24 strictly correlated electrons in a dome-shaped dot

In the continuous plane, 24 electrons have a density ρ ∝ (1 − r²/4) for r < 2. Pairs at distance d repel with w = 1/d − 1/√(d² + 16). V is the least mean repulsion of any plan, a joint distribution of the 24 positions with density ρ.

Bounds on V are rounded outwards (lower ones down, upper ones up), and percentages come from the printed numbers unless stated otherwise.

A first bound uses only ∫r²ρ = 24·(4/3) = 32. As Σ_{i<j} d² = 24Σ|r_i|² − |Σr_i|², the mean d² of the 276 pairs is at most (2/23)·32 ≈ 2.78, and since w is falling and convex in d², V is at least 276 times w at that d²: V ≥ 101.

Upper bounds. The mean number N(r) within r is 1, 2, … at r = 0.290, 0.413, 0.508, 0.590, 0.664, 0.732, 0.796, 0.857, 0.915, 0.972, 1.03, 1.08, 1.14, 1.19, 1.25, 1.30, 1.36, 1.41, 1.47, 1.54, 1.61, 1.69, 1.78. Cut ρ into 2400 thin annuli of equal weight, deal them into 100 equally likely configurations, optimize each one's angles and rotate it at random. Placing electrons at N(r) = t, 1 + t, 2 + t, … for 0 < t < 1 gives V ≤ 161.980, the zigzag t, 2 − t, 2 + t, 4 − t, 4 + t, … gives 161.769, and annealing the deal gives 161.558 (27 s).

Lower bounds. Suppose w ≥ g = u(r) + u(r′) + Σ_{l≤L} K_l(r, r′) cos lθ at all radii and mutual angles θ, where each kernel K_l is positive semidefinite. Summed over all pairs and self-pairs, its term is a sum of squared multipole moments, which average at least those of ρ (zero for l > 0). So V ≥ 23∫ρu + ½∬ρρK₀ − ½Σ∫ρK_l(r, r). A semidefinite program finds g in 22 radial splines, and interval arithmetic checks it everywhere, lowering it slightly where needed. Gaps to the best plan are relative to its repulsion:
L | unknowns | V ≥ | gap | time | g at r = r′ = 1.1
0 | 253 | 83.166 | 49% | 6 s | 0.235
1 | 506 | 124.041 | 23% | 8 s | 0.410 + 0.287 cos θ
2 | 759 | 142.515 | 12% | 8 s | 0.522 + 0.452 cos θ + 0.165 cos 2θ
3 | 1012 | 151.652 | 6.1% | 9 s | 0.599 + 0.564 cos θ + 0.257 cos 2θ + 0.098 cos 3θ
4 | 1265 | 156.410 | 3.2% | 12 s | 0.656 + 0.653 cos θ + 0.335 cos 2θ + 0.163 cos 3θ + 0.060 cos 4θ
6 | 1771 | 160.261 | 0.80% | 17 s | 0.730 + 0.777 cos θ + 0.437 cos 2θ + 0.248 cos 3θ + 0.134 cos 4θ + 0.065 cos 5θ + 0.024 cos 6θ
8 | 2277 | 161.229 | 0.20% | 26 s | 0.770 + 0.846 cos θ + 0.498 cos 2θ + 0.300 cos 3θ + 0.178 cos 4θ + 0.101 cos 5θ + 0.053 cos 6θ + 0.025 cos 7θ + 0.008 cos 8θ
12 | 3289 | 161.358 | 0.12% | 48 s | 0.784 + 0.869 cos θ + 0.518 cos 2θ + 0.318 cos 3θ + 0.194 cos 4θ + 0.115 cos 5θ + 0.064 cos 6θ + 0.033 cos 7θ + 0.015 cos 8θ + 0.006 cos 9θ + 0.001 cos 10θ
Terms of g under 0.0005 in size are left out.

So 161.358 ≤ V ≤ 161.558. What follows is uncertified. In the best plan, multipole fluctuations account for 4% of the unrounded gap (l = 1), 4% (l = 2), 4% (l = 3), 3% (l = 4) and 3% (l = 6). The rest is any other l, w − g on the plan's pairs, and discretization.

The bound's derivative approximates the Kantorovich potential v = δV/δρ; a trap −v would balance the repulsion. The last three columns are averages over the best plan, for an electron at r and for the count within r:
r | N(r) | ρ | v − v(1.9) | outward force | distance to nearest neighbour | count's variance
0.13 | 0.20 | 3.8 | 12.8 | 1.5 | 0.53 | 0.2
0.22 | 0.58 | 3.8 | 12.6 | 2.4 | 0.53 | 0.2
0.52 | 3.14 | 3.6 | 11.5 | 5.2 | 0.54 | 0.3
0.71 | 5.67 | 3.3 | 10.4 | 6.8 | 0.55 | 1.1
0.87 | 8.22 | 3.1 | 9.19 | 8.1 | 0.56 | 0.8
1 | 10.50 | 2.9 | 8.10 | 8.9 | 0.57 | 0.5
1.2 | 14.17 | 2.4 | 6.22 | 10 | 0.61 | 0.5
1.3 | 16.00 | 2.2 | 5.22 | 10 | 0.63 | 1.0
1.4 | 17.76 | 1.9 | 4.22 | 9.9 | 0.65 | 0.5
1.6 | 20.89 | 1.4 | 2.34 | 8.7 | 0.72 | 1.1
1.8 | 23.13 | 0.73 | 0.729 | 7.3 | 0.81 | 0.3
1.9 | 23.77 | 0.37 | 0 | 6.6 | 0.83 | 0.2

How closely the rounded series for g follow w at r = r′ = 1.1 (rounded and not yet lowered, they can slightly exceed it):
θ | w | L = 1 | L = 2 | L = 4 | L = 12
15° | 3.233 | 0.687 | 1.101 | 1.722 | 2.402
30° | 1.509 | 0.659 | 0.996 | 1.359 | 1.499
45° | 0.943 | 0.613 | 0.842 | 0.942 | 0.941
60° | 0.668 | 0.554 | 0.666 | 0.622 | 0.669
75° | 0.510 | 0.484 | 0.496 | 0.450 | 0.509
90° | 0.410 | 0.410 | 0.357 | 0.381 | 0.410
105° | 0.344 | 0.336 | 0.262 | 0.342 | 0.342
120° | 0.299 | 0.267 | 0.214 | 0.295 | 0.300
150° | 0.250 | 0.161 | 0.213 | 0.228 | 0.251
180° | 0.235 | 0.123 | 0.235 | 0.235 | 0.235

Each program's dual is a relaxed pair distribution. In any plan 24 + 2⟨Σ_{i<j} cos lθ⟩ is a mean square, but these distributions need to keep it nonnegative only for l ≤ L:
l | L = 1 | L = 2 | L = 4 | L = 12 | plan
1 | 0.1 | 0.2 | 0.1 | 0.2 | 0.1
2 | −520 | 0.2 | 0.7 | 0.3 | 0.3
3 | 91 | −507 | 1.6 | 1.0 | 0.8
4 | 550 | 107 | 1.0 | 6 | 5
5 | −85 | 68 | −446 | 2.9 | 3
6 | −473 | 513 | 136 | 1.4 | 1.4